LiHe₃⁸⁺ as an irregular planar cluster: a lower bound from the local energy of a combination of Slater functions

An electron moves around these fixed nuclei, with positions (x, y, z) in bohr:
  1: charge 3 at (−0.06, 0.3, 0)
  2: charge 2 at (−0.44, −0.27, 0)
  3: charge 2 at (0.02, −0.56, 0)
  4: charge 2 at (0.6, −0.18, 0)
E is the ground-state energy. In atomic units, without the constant repulsion between the nuclei, H = −∇²/2 + V, where V is the sum over the nuclei of −(charge)/(distance from the nucleus). Write Δ for ∇².
A variational calculation with many Gaussians gives E ≈ −13.34 (computed). The task is to prove a lower bound without a basis set.

Terms that are alike share a coefficient, and are written as sums:
  Σ is over all the nuclei
  Σ_D is over nucleus 4
  Σ_K is over the pair (2, 3), 0.54 apart
  Σ_L is over the pair (1, 2), 0.69 apart
  Σ_M is over the pair (3, 4), 0.69 apart
  Σ_O is over the pair (1, 3), 0.86 apart
  Σ_T is over the triple (1, 2, 3)
Inside a sum, a, b and d are the electron's distances from the first, second and third nucleus. So |∇a| = 1 and Δa = 2/a, and c = ∇a·∇b is the cosine of the angle between the directions to the two nuclei. Also r² = x² + y² + z².

For a positive function P, which may have cusps but no kink across a surface, the local energy of φ = P is
  W = Hφ/φ = V − ΔP/(2P).
For any state ψ, integration by parts gives ⟨ψ|H − W|ψ⟩ = ∫|∇ψ − ψ∇φ/φ|²/2 ≥ 0, so E ≥ inf W (Barta's inequality). If P is a linear combination of fixed functions, W ≥ a given bound is one linear constraint on the coefficients for each point, so the best bound comes from linear programs, and needs no integrals. Only a few constraints are active. Adding a multiple of f to P changes W at the rate ((V − W)f − Δf/2)/P. The sum of these rates, weighted by the active constraints' Lagrange multipliers, is the rate at which the best bound starts to change, so it gives the coefficient's sign. The exception is an f that outgrows P far away, as a negative coefficient would then make P negative. Limits are for ε → 0⁺. Where W diverges, the constraint is that its leading coefficient is not negative, and the rates are those of that coefficient. The rates use the printed coefficients. Multipliers and optimized values are only computed. The multipliers add up to 1, apart from those where W diverges, and negligible ones are left out. “Proved” means that P > 0 and W ≥ the bound were verified for all configurations by interval arithmetic on boxes, with 1/r as a coordinate far away, and with each pole bounded through its coefficient. Proved bounds are rounded down, and the gaps and their percentages come from the bounds and E as printed.

Far away, W tends to −k²/2 if P falls off as exp(−kr), so the bound can only approach E if k ≤ √(−2E) ≈ 5.17. Start with equal orbitals on all the nuclei, P = Σ(exp(−4.4a)). At a nucleus, W has a pole with coefficient 4.4/P minus the charge. For one nucleus of each kind:
  nucleus 1: P ≈ 1.099, coefficient 1.004
  nucleus 2: P ≈ 1.151, coefficient 1.823
  nucleus 3: P ≈ 1.161, coefficient 1.790
  nucleus 4: P ≈ 1.085, coefficient 2.055
No pole is negative, and E ≥ −19.4 is proved, which leaves a gap of 6.1 to the computed E. W is lowest at (0.01, −0.09, 0), 0.40 from nucleus 1, which is constraint (1).

Each new term comes from a scan of simple ones, with exponents and constants sized from the variational calculation. Every candidate in turn is added, with all the coefficients roughly optimized, and is set aside if that fails or makes them very large. One of the rest is picked by how close its bound comes to the computed E, with a penalty for a long formula. The other candidates shown are sampled afterwards, favouring those that gain, but leaving out any that beat it or nearly tie. Pairs of the candidates shown are tried too, though some may be skipped. A pair is kept only if it looks clearly better than those tried that include the term picked and have no tiny coefficient. The search also tries dropping a term that it added earlier. These tries are reported only when they are adopted.

Round 1. About 190 candidates are tried for a term βf, including these:
  f = Σ_D(a² exp(−6a)), Δf = Σ_D((6 − 36a + 36a²) exp(−6a)).
  f = Σ_O(exp(−2.2a − 2.2b)/(a + b)), Δf = Σ_O((−4.4/(a(a + b)) − 4.4/(b(a + b)) + 9.68(1 + c)/(a + b) − 2/(a(a + b)²) − 2/(b(a + b)²) + 8.8(1 + c)/(a + b)² + 4(1 + c)/(a + b)³) exp(−2.2a − 2.2b)).
  f = Σ_K(ab exp(−2.2a − 2.2b)), Δf = Σ_K((2a/b + 2b/a − 4.4a(2 + c) − 4.4b(2 + c) + 2c + 9.68ab(1 + c)) exp(−2.2a − 2.2b)). It outgrows P far away, so β ≥ 0.
  f = Σ_O(exp(−2.2a − 2.2b)), Δf = Σ_O((−4.4/a − 4.4/b + 9.68(1 + c)) exp(−2.2a − 2.2b)).
  f = Σ_O(b² exp(−4.4a)), Δf = Σ_O((6 − 8.8b²/a + 19.36b² − 17.6bc) exp(−4.4a)). It outgrows P far away, so β ≥ 0.
With all the coefficients optimized again:
  f | rate at (1) | best β | bound
  Σ_D(a² exp(−6a)) | 0.077 | 16 | −19.0
  Σ_O(exp(−2.2a − 2.2b)/(a + b)) | 5.4 | 3.5 | −16.5
  Σ_K(ab exp(−2.2a − 2.2b)) | 0.28 | 9.9 | −18.0
  Σ_O(exp(−2.2a − 2.2b)) | 3.1 | 5.4 | −15.4
  Σ_O(b² exp(−4.4a)) | −2.4 | no gain (meaning under about 1% of what is left to gain)
Keep Σ_O(exp(−2.2a − 2.2b)), so that P = Σ(exp(−4.4a)) + β Σ_O(exp(−2.2a − 2.2b)).
With β = 5, E ≥ −15.5 is proved, which leaves a gap of 2.2.
At the optimum, the active constraint is:
  (1) (−0.31, −0.09, 0), 0.22 from nucleus 2: multiplier 1

Round 2. About 190 candidates are tried for a term γf, including these:
  f = Σ_T(exp(−1.5a − 1.5b − 1.5d)).
  f = Σ_O(b exp(−4.4a)), Δf = Σ_O((2/b − 8.8b/a + 19.36b − 8.8c) exp(−4.4a)). It outgrows P far away, so γ ≥ 0.
  f = Σ_M((a + b)² exp(−2.2a − 2.2b)), Δf = Σ_M((4(a + b)/a − 4.4(a + b)²/a + 4(a + b)/b − 4.4(a + b)²/b + 4(1 + c) − 17.6(1 + c)(a + b) + 9.68(1 + c)(a + b)²) exp(−2.2a − 2.2b)). It outgrows P far away, so γ ≥ 0.
  f = z² exp(−6√(0.2 + r²)), Δf = (2 + 36r²z²/(0.2 + r²) + 6r²z²/((0.2 + r²)√(0.2 + r²)) − 42z²/√(0.2 + r²)) exp(−6√(0.2 + r²)).
  f = Σ_O(exp(−4.4b)/(1 + a)), Δf = Σ_O((−8.8/(b(1 + a)) + 19.36/(1 + a) − 2/(a(1 + a)²) + 8.8c/(1 + a)² + 2/(1 + a)³) exp(−4.4b)).
  f = Σ_L((b − a) exp(−4.4b)), Δf = Σ_L((−2/a + 2/b − 17.6 + 8.8a/b − 19.36a + 19.36b + 8.8c) exp(−4.4b)).
With all the coefficients optimized again:
  f | rate at (1) | best γ | bound
  Σ_T(exp(−1.5a − 1.5b − 1.5d)) | 0.80 | 0.19 | −15.32
  Σ_O(b exp(−4.4a)) | −0.80 | no gain
  Σ_M((a + b)² exp(−2.2a − 2.2b)) | −0.23 | no gain
  z² exp(−6√(0.2 + r²)) | −0.033 | −8.4 | −15.16
  Σ_O(exp(−4.4b)/(1 + a)) | −0.27 | −1.8 | −15.00
  Σ_L((b − a) exp(−4.4b)) | 1.8 | 0.049 | −15.35
Keep Σ_O(exp(−4.4b)/(1 + a)), so that P = Σ(exp(−4.4a)) + β Σ_O(exp(−2.2a − 2.2b)) + γ Σ_O(exp(−4.4b)/(1 + a)).
With γ = −1.7 and β = 6, E ≥ −15.02 is proved, which leaves a gap of 1.7.
At the optimum, the active constraints are:
  (1) (−0.34, −0.04, 0), 0.25 from nucleus 2: multiplier 1
  (2) (0.02 + ε, −0.56, 0), on nucleus 3: the coefficient of 1/ε in W, multiplier 0.21

Round 3. About 190 candidates are tried for a term δf, including these:
  f = Σ_L((a − b) exp(−4.4a)), Δf = Σ_L((2/a − 2/b − 17.6 + 8.8b/a + 19.36a − 19.36b + 8.8c) exp(−4.4a)).
  f = Σ_L(b exp(−4.4a)), Δf = Σ_L((2/b − 8.8b/a + 19.36b − 8.8c) exp(−4.4a)). It outgrows P far away, so δ ≥ 0.
  f = Σ_O((a − b)² exp(−2.2a − 2.2b)), Δf = Σ_O((4(a − b)/a − 4.4(a − b)²/a − 4(a − b)/b − 4.4(a − b)²/b + 4(1 − c) + 9.68(1 + c)(a − b)²) exp(−2.2a − 2.2b)).
  f = z² exp(−4.4√(0.2 + r²))/(0.2 + r²), Δf = (2/(0.2 + r²) − 30.8z²/((0.2 + r²)√(0.2 + r²)) − 14z²/(0.2 + r²)² + 19.36r²z²/(0.2 + r²)² + 22r²z²/((0.2 + r²)²√(0.2 + r²)) + 8r²z²/(0.2 + r²)³) exp(−4.4√(0.2 + r²)).
With all the coefficients optimized again:
  f | rates at (1), (2) | weighted sum | best δ | bound
  Σ_L((a − b) exp(−4.4a)) | 1.3, −0.013 | 1.3 | 0.15 | −14.89
  Σ_L(b exp(−4.4a)) | −1.3, −0.022 | −1.3 | no gain
  Σ_O((a − b)² exp(−2.2a − 2.2b)) | −0.21, 0.24 | −0.16 | −1.6 | −14.85
  z² exp(−4.4√(0.2 + r²))/(0.2 + r²) | −0.25, 0 | −0.25 | −1.6 | −14.71
Keep z² exp(−4.4√(0.2 + r²))/(0.2 + r²), so that P = Σ(exp(−4.4a)) + β Σ_O(exp(−2.2a − 2.2b)) + γ Σ_O(exp(−4.4b)/(1 + a)) + δz² exp(−4.4√(0.2 + r²))/(0.2 + r²).
With δ = −1.6, γ = −1.78 and β = 7.4, E ≥ −14.74 is proved, which leaves a gap of 1.4.

So far, P = Σ(exp(−4.4a)) + 7.4 Σ_O(exp(−2.2a − 2.2b)) − 1.78 Σ_O(exp(−4.4b)/(1 + a)) − 1.6z² exp(−4.4√(0.2 + r²))/(0.2 + r²)
gives E ≥ −14.74. The gap is 10% of the binding energy, −E.

The search went further, and tried other values of k. Those steps are left out, as each gained little or was not proved, but they did lead to a better bound. The best one proved is E ≥ −14.6, which leaves a gap of 1.3, and comes from
  P = Σ(exp(−4.4a)) + 6.6 Σ_O(exp(−2.2a − 2.2b)) − 1.5 Σ_O(exp(−4.4b)/(1 + a)) − 1.3z² exp(−4.4√(0.2 + r²))/(0.2 + r²) − 40 Σ_O(exp(−7.5a − 7.5b)).